An electron and two charges in a hard spheroid

Let r₁ and r₂ be the distances from z = −0.5 and z = 0.5 on the axis. An electron is kept to r₁ + r₂ < 2, with ψ = 0 on the boundary and H = −½∇² + 1/r₁ − 1/r₂, in effective atomic units. Enclose E, the lowest level with L_z = 1, in the 3D continuum.

Bounds are rounded outwards (lower ones down, upper ones up), as are the least and greatest ratios before they are added. Gaps come from the printed numbers.

Removing the wall and the repulsion gives E ≥ −1/8.

With ξ, η = (r₁ ± r₂) and ψ = (x + iy) f(ξ)g(η), 2r₁r₂(H − ε)ψ/ψ = α(ξ) + β(η), where
  αf = (1 − ξ²)f″ − 4ξf′ − ½εξ²f,
  βg = (η² − 1)g″ + 4ηg′ + (½εη² − 2η)g.
For positive f and g that vanish at the wall, min α + min β ≥ 0 proves E ≥ ε, and max α + max β ≤ 0 proves E ≤ ε, since (H − ε)ψ/ψ then has one sign (Barta). Put ξ = 1 + t in f and η = 1 − 2t in g, with derivatives in t from now on. When a quotient's numerator and denominator are expanded in t^j(1 − t)^(n − j), it is a weighted mean of the ratios of their coefficients.

At ε = 12.3:
  αf = −(2t + t²)f″ − (4 + 4t)f′ − (6.15 + 12.3t + 6.15t²)f, and a finite α needs f″(1) = −(8/3)f′(1),
  f = (1 − t)(20 − 7t − 7t² + 3t³) = 20 − 27t + 10t³ − 3t⁴,
  α = (−15 + 13.05t − 17.85t² + 26.7t³ + 6.15t⁴ − 18.45t⁵)/(20 − 7t − 7t² + 3t³),
  with ratios −15/20 ≈ −0.750, −61.95/93 ≈ −0.666, −115.65/165 ≈ −0.701, −98.55/140 ≈ −0.704, −16.8/57 ≈ −0.295, −5.4/9 ≈ −0.600.
  βg = −(t − t²)g″ − (2 − 4t)g′ + (4.15 − 20.6t + 24.6t²)g,
  g = 2 + 3t − 3t² − 4t³ + 2t⁴ + 2t⁵ − t⁶,
  β = (2.3 + 1.25t − 7.05t² + 7t³ + 12.9t⁴ − 9.3t⁵ − 50.15t⁶ + 69.8t⁷ − 24.6t⁸)/(2 + 3t − 3t² − 4t³ + 2t⁴ + 2t⁵ − t⁶),
  with ratios 2.3/2 ≈ 1.150, 19.65/19 ≈ 1.034, 66.1/74 ≈ 0.893, 119.75/153 ≈ 0.783, 146.9/182 ≈ 0.807, 143.85/127 ≈ 1.133, 54.25/51 ≈ 1.064, 13.05/11 ≈ 1.186, 2.15/1 ≈ 2.150.
Since −0.75 + 0.78 > 0, E ≥ 12.3.

At ε = 14:
  αf = −(2t + t²)f″ − (4 + 4t)f′ − (7 + 14t + 7t²)f,
  f = (1 − t)(31 − 6t − 16t² + 6t³) = 31 − 37t − 10t² + 22t³ − 6t⁴,
  α = (−69 + 24t − 33t² + 56t³ + 28t⁴ − 42t⁵)/(31 − 6t − 16t² + 6t³),
  with ratios −69/31 ≈ −2.226, −321/149 ≈ −2.154, −627/270 ≈ −2.322, −589/232 ≈ −2.539, −208/95 ≈ −2.189, −36/15 ≈ −2.400.
  βg = −(t − t²)g″ − (2 − 4t)g′ + (5 − 24t + 28t²)g,
  g = 2 + 4t − 5t² − 2t³ + 2t⁴,
  β = (2 + 18t − 91t² + 146t³ − 26t⁴ − 104t⁵ + 56t⁶)/(2 + 4t − 5t² − 2t³ + 2t⁴),
  with ratios 2/2 ≈ 1.000, 30/16 ≈ 1.875, 29/45 ≈ 0.644, 2/58 ≈ 0.034, 76/36 ≈ 2.111, 20/10 ≈ 2.000, 1/1 ≈ 1.000.
Since −2.15 + 2.12 < 0, E ≤ 14.

Polynomials fitted to flatten α and β do better, and are checked exactly. Numerical solutions guide the fits and each ε. The ranges are taken at ε ≈ E, and gaps are relative to the rise 12.8 above the free level for charge 1.
degree | range of α | range of β | lower | upper | relative gap | seconds
2 | 4.1 | 2.2 | 11 | 22 | 0.86 | 0.1
3 | 2.2 | 0.81 | 11.1 | 17.8 | 0.52 | 0.2
4 | 0.10 | 0.20 | 12.47 | 12.84 | 0.029 | 0.1
6 | 0.0012 | 0.0077 | 12.642 | 12.653 | 8.6e-4 | 0.1
8 | 8.0e-6 | 1.8e-4 | 12.64723 | 12.64746 | 1.8e-5 | 0.1
11 | 3.8e-9 | 2.0e-7 | 12.64734063 | 12.64734088 | 2.0e-8 | 0.2
15 | 1.6e-13 | 9.7e-12 | 12.647340753736 | 12.647340753753 | 1.3e-12 | 0.5
α and β approach the separation constants −0.9967 and 0.9967 (uncertified).

Scaling the wall and both foci together:
focus's z | lower | upper
0.35 | 25.94555 | 25.94556
0.45 | 15.64433 | 15.64434
0.5 | 12.64734 | 12.64735
0.7 | 6.38948 | 6.38949